Zero-point isotope shift between ⁶Li⁸⁰Se and ⁷Li⁸⁰Se

The ²Π state of ⁶Li⁸⁰Se, not rotating and with electron spin ignored, is modelled in cm⁻¹ on the whole line by

H = −3.6463 d²/dx² + V, V = 20510y² − 1100y³ + 1800y⁴ − 400y⁵, y = 1 − e⁻ˣ < 1.

Here x = 1.1(r − 2.28) for a bond length r in Å, and the reduced mass 5.5941 u gives the kinetic coefficient K = 3.6463. V was fitted to B3LYP/def2-TZVPP energies from 1.93 to 2.88 Å (rms error 4 cm⁻¹ about its unrounded minimum) and made to keep a single well outside that range; the rounded numbers define H.

For ⁷Li⁸⁰Se (reduced mass 6.4498 u) V is the same and K = 3.1625. With E(K) the lowest eigenvalue, bound Δ = E(3.6463) − E(3.1625), and the rms spread of r in ⁶Li⁸⁰Se. All claims are about this model, not about experiment.

Bounds, including derived ones and any figure marked "at least", are rounded outwards (lower ones down, upper ones up). Percentages of Δ come from the printed bounds, and ⟨V⟩ is the printed upper bound less the kinetic energy.

Sturm's theorem gives V ≥ 20328y², a Morse curve, so at each K used below

E(K) ≥ √(20328K) − K/4.

This is 271.34 for ⁶Li⁸⁰Se and 252.75 for ⁷Li⁸⁰Se. The state exp(−px − be⁻ˣ) has kinetic energy Kp/2. For ⁶Li⁸⁰Se, p = 74.56 and b = 75.1 give 135.93406 and ⟨V⟩ ≈ 136.80807, so E ≤ 272.74213, with energy variance 2.928. For ⁷Li⁸⁰Se, p = 80.16 and b = 80.7 give 126.75300 and ⟨V⟩ ≈ 127.29802, so E ≤ 254.05102, with energy variance 2.216. From V ≥ 20300y², the next levels are at least 807.9 and 753. Temple's inequality subtracts 2.928/535.16 and 2.216/498.95, leaving the lower bounds 272.73664 and 254.04657.

Subtracting gives 17.2 ≤ Δ ≤ 20.0 with the Morse bound. But H is linear in K, so E(K) is concave, and the slope Δ/0.4838 lies between those of chords reaching a distance h further out on either side, to fictitious masses. Errors in E are then multiplied by 0.4838/h, while curvature costs more as h grows. With h = 0.5, the Morse formula gives E(4.1463) ≥ 289.28 and E(2.6625) ≥ 231.97, so

(289.28 − 272.74213)/0.5 ≤ Δ/0.4838 ≤ (254.05102 − 231.97)/0.5, or 16.0 ≤ Δ ≤ 21.4.

The table repeats this with three grades of bound on E, each also calculated at the fictitious masses. The last multiplies the trial state by a sextic in y (6 ms per mass), which gives [272.7405161, 272.7405162] and [254.0496604, 254.0496605] for the two real ones.

Δ from | Morse | Temple | Temple, 7 functions
subtraction | [17.2, 20.0] | [18.6856, 18.6956] | [18.6908556, 18.6908558]
h = 2 | [15.6, 24.4] | [16.0, 24.2] | [16.0, 24.2]
h = 0.5 | [16.0, 21.4] | [17.4, 20.3] | [17.4, 20.3]
h = 0.1 | [11, 26] | [17.8, 19.6] | [17.9, 19.6]
h = 0.03 | [−5, 41] | [17.9, 19.6] | [18.0, 19.5]
h = 0.006 | [−96, 125] | [17.5, 19.8] | [18.0, 19.4]

With the Morse bound, subtraction (15% of Δ) beats the best chords (29%, at h = 0.5). With Temple's, subtraction (0.054% of Δ) beats the best chords (9.1%, at h = 0.03). With 7 functions, subtraction (1.1×10⁻⁶% of Δ) beats the best chords (7.5%, at h = 0.006). The table's best ends give 18.6908556 ≤ Δ ≤ 18.6908558 cm⁻¹. The harmonic rule √20510·(√3.6463 − √3.1625) = 18.7877 is too high by at least 0.096; less the Morse term 0.4838/4 it is 18.6668, too low by at least 0.024.

The slope dE/dK is ⟨−d²/dx²⟩. Chords to K = 3.6463 ± 0.004, with 11 functions, put it between 37.2891 and 37.3098, so Heisenberg's inequality gives Var x ≥ 1/(4·37.3098). In the other direction, the sum rule Σₙ(Eₙ − E₀)|x₀ₙ|² = 3.6463 gives Var x ≤ 3.6463/(E₁ − E₀). From V ≥ 20400(y − 0.0006)² − 2, E₂ ≥ 1338, and Lehmann's method with 10 functions proves E₁ − E₀ ≥ 539.968. Dividing by the scale 1.1 Å⁻¹, the rms spread of r in ⁶Li⁸⁰Se lies in [7.441, 7.471] pm. A grid solution has 7.457 pm, with 0.75% of the sum rule beyond n = 1 (both uncertified). The harmonic value 7.4227 pm is too low by at least 0.018 pm.

Gaps and ratios use the printed bounds unless stated. Intermediate decimals and uncertified values are each rounded from full precision, but the Morse term is subtracted from the harmonic rule as printed.